Certifying the spin gap of a C₁₁H₁₁ radical with one hexagon in the Pariser–Parr–Pople model

The molecule is C₁₁H₁₁, with the SMILES [CH2]C(=C)C1=CC=CC(=C)C1=C. Its 11 carbons, numbered in that order, have one π orbital each, and the 11 bonds are 1–2–3, 4–5–6–7–8–9, 10–11, 2–4, 4–10 and 8–10. The Hamiltonian is H = −t Σ hᵢⱼ + U Σ nᵢ↑nᵢ↓ + Σ Vᵢⱼ(nᵢ − 1)(nⱼ − 1), where hᵢⱼ = Σσ (c†ᵢσ cⱼσ + h.c.) hops along a bond. Here t = 2.4 eV and U = 11.13 eV. The geometry is idealized as flat, with bonds of 1.4 Å, regular rings, radial bonds from the rings and 120° angles in the chains; 1–2–4–5 is trans. The last sum has each pair of atoms once. At r Å apart, Vᵢⱼ is the Mataga–Nishimoto form U/(1 + Ur/14.4) rounded to 0.01 eV, which at the shortest distances gives 5.35 eV at 1.40 Å, 3.87 eV at 2.425 Å and 3.52 eV at 2.80 Å.

For 11 π electrons in this finite lattice model, E(S) is the lowest energy with total spin S. Which spin lies lowest, and by how much?

Bounds are rounded outwards (lower ones down, upper ones up). Gaps and percentages come from the rounded numbers.

The Hückel levels are ±5.564, ±4.082, ±3.087, ±2.400, ±0.669 and 0 eV, so 11 free electrons leave an open shell, with one in the orbital at 0 eV. That level is spanned by |1⟩ − |3⟩. Atoms 1, 3, 4, 6, 8 and 11 form one sublattice, against five in the other, so Ovchinnikov's rule suggests S = 1/2. The table has the first four of the six possible spins.

S | multiplets | free electrons | E(S) ≤ (Lanczos vector)
1/2 | 104,544 | −31.60 | −19.173
3/2 | 81,675 | −30.27 | −18.442
5/2 | 24,200 | −25.47 | −15.524
7/2 | 2,904 | −19.29 | −11.651

The trial states suggest Δ = E(3/2) − E(1/2) ≈ 0.731 eV, but a positive lower bound on Δ needs a lower bound on E(3/2) above −19.173 eV. We minimize ⟨H⟩ over moments for which ⟨A†B⟩ is a positive semidefinite matrix, and verify the dual solution in interval arithmetic. The sector enters as ⟨A†Z⟩ = 0 for Z = Σnᵢ − 11 and the total Sᶻ − S and S⁺, which annihilate a multiplet's top state. Moments are averaged over particle–hole conjugation. Rung 0 draws A and B from 1, cᵢσ, nᵢ, nᵢ↑nᵢ↓, cᵢ↑cᵢ↓ and the spins Sᵢ, and each later rung adds a family, all together with adjoints, spin-rotated images and i ↔ j.

rung | added | moments | seconds | E(1/2) ≥ | E(3/2) ≥ | Δ ≥ | Δ ≤
0 | – | 462 and 462 | 0.3 | −31.605 | −30.267 | −11.094 | 13.163
1 | nᵢ↓cᵢ↑ on the 11 atoms | 627 and 627 | 0.6 | −22.569 | −21.368 | −2.195 | 4.127
2 | c†ᵢσ cⱼσ′ and cᵢσ cⱼσ′ on the 11 bonds | 1542 and 1542 | 5.8 | −20.881 | −19.773 | −0.600 | 2.439
3 | Sᶻᵢcⱼ↑ + S⁻ᵢcⱼ↓ on the 11 bonds | 2098 and 2098 | 11 | −20.044 | −19.262 | −0.089 | 1.602
4 | nᵢcⱼ↑ on the 11 bonds | 2989 and 2989 | 27 | −19.893 | −19.091 | 0.082 | 1.451
5 | c†ⱼ↓cᵢ↑cᵢ↓ on the 11 bonds | 4200 and 4200 | 66 | −19.814 | −18.999 | 0.174 | 1.372

Rung 4 is the first to prove Δ > 0, and the last bracket is 164% as wide as the expected gap. For the other spins, rung 1 without the condition on S⁺ gives E(S) ≥ −18.394 eV for all S ≥ 5/2. So the ground state is a doublet, as the sublattice count suggested, and these bounds put every other spin at least 0.174 eV higher. The differences of each rung's two lower bounds, 1.201, 1.108, 0.782, 0.802 and 0.815 eV from rung 1 on, are only estimates. At rung 3, a rotation-invariant mixture with only ⟨S²⟩ ≥ 15/4 has 1003 moments and gives E(3/2) ≥ −20.103 eV, a loss of 0.841 eV. Keeping Sᶻ = 3/2 but dropping the condition on S⁺ gives −19.264 eV, a loss of 0.002 eV.

Some uncertified moments at rung 5, beside the trial states', are:

moment | S = 1/2, optimum | S = 1/2, trial | S = 3/2, optimum | S = 3/2, trial
⟨Sᶻ₁⟩ | 0.242 | 0.297 | 0.318 | 0.323
⟨Sᶻ₂⟩ | −0.058 | −0.085 | −0.080 | −0.100
⟨Sᶻ₃⟩ | 0.242 | 0.296 | 0.320 | 0.324
⟨Sᶻ₄⟩ | 0.029 | 0.036 | 0.108 | 0.122
⟨Sᶻ₅⟩ | −0.012 | −0.035 | 0.059 | 0.040
⟨Sᶻ₆⟩ | 0.010 | 0.019 | 0.043 | 0.041
⟨Sᶻ₇⟩ | −0.002 | −0.028 | 0.110 | 0.111
⟨Sᶻ₈⟩ | 0.003 | 0.013 | −0.007 | −0.020
⟨h₁₂⟩ | 1.134 | 1.158 | 1.114 | 1.143
⟨h₂₃⟩ | 1.131 | 1.158 | 1.109 | 1.138
⟨h₂₄⟩ | 0.761 | 0.666 | 0.786 | 0.714
⟨h₄₅⟩ | 1.214 | 1.294 | 0.998 | 0.981
⟨h₄,₁₀⟩ | 0.887 | 0.818 | 1.011 | 1.052
⟨h₅₆⟩ | 1.083 | 0.999 | 1.250 | 1.305
⟨h₆₇⟩ | 1.280 | 1.365 | 1.084 | 1.053
⟨h₇₈⟩ | 0.967 | 0.869 | 1.109 | 1.152
electrons per orbital at −2.400 | 1.851 | 1.839 | 1.784 | 1.817
electrons per orbital at −0.669 | 1.507 | 1.605 | 1.073 | 1.043
electrons per orbital at 0.000 | 1.000 | 1.000 | 1.000 | 1.000
electrons per orbital at 0.669 | 0.493 | 0.395 | 0.927 | 0.957
electrons per orbital at 2.400 | 0.149 | 0.161 | 0.216 | 0.183

For the plain Hubbard model on the same graph, in units of t, the first rungs give these lower bounds on Δ.

model | E(1/2) ≤ | E(3/2) ≤ | difference | rung 1 | rung 2 | rung 3
Hubbard, U = 1t | −10.776 | −10.380 | 0.396 | 0.287 | 0.288 | 0.341
Hubbard, U = 2t | −8.831 | −8.519 | 0.312 | −0.034 | −0.018 | 0.156
Hubbard, U = 4t | −6.095 | −5.855 | 0.240 | −0.518 | −0.443 | −0.065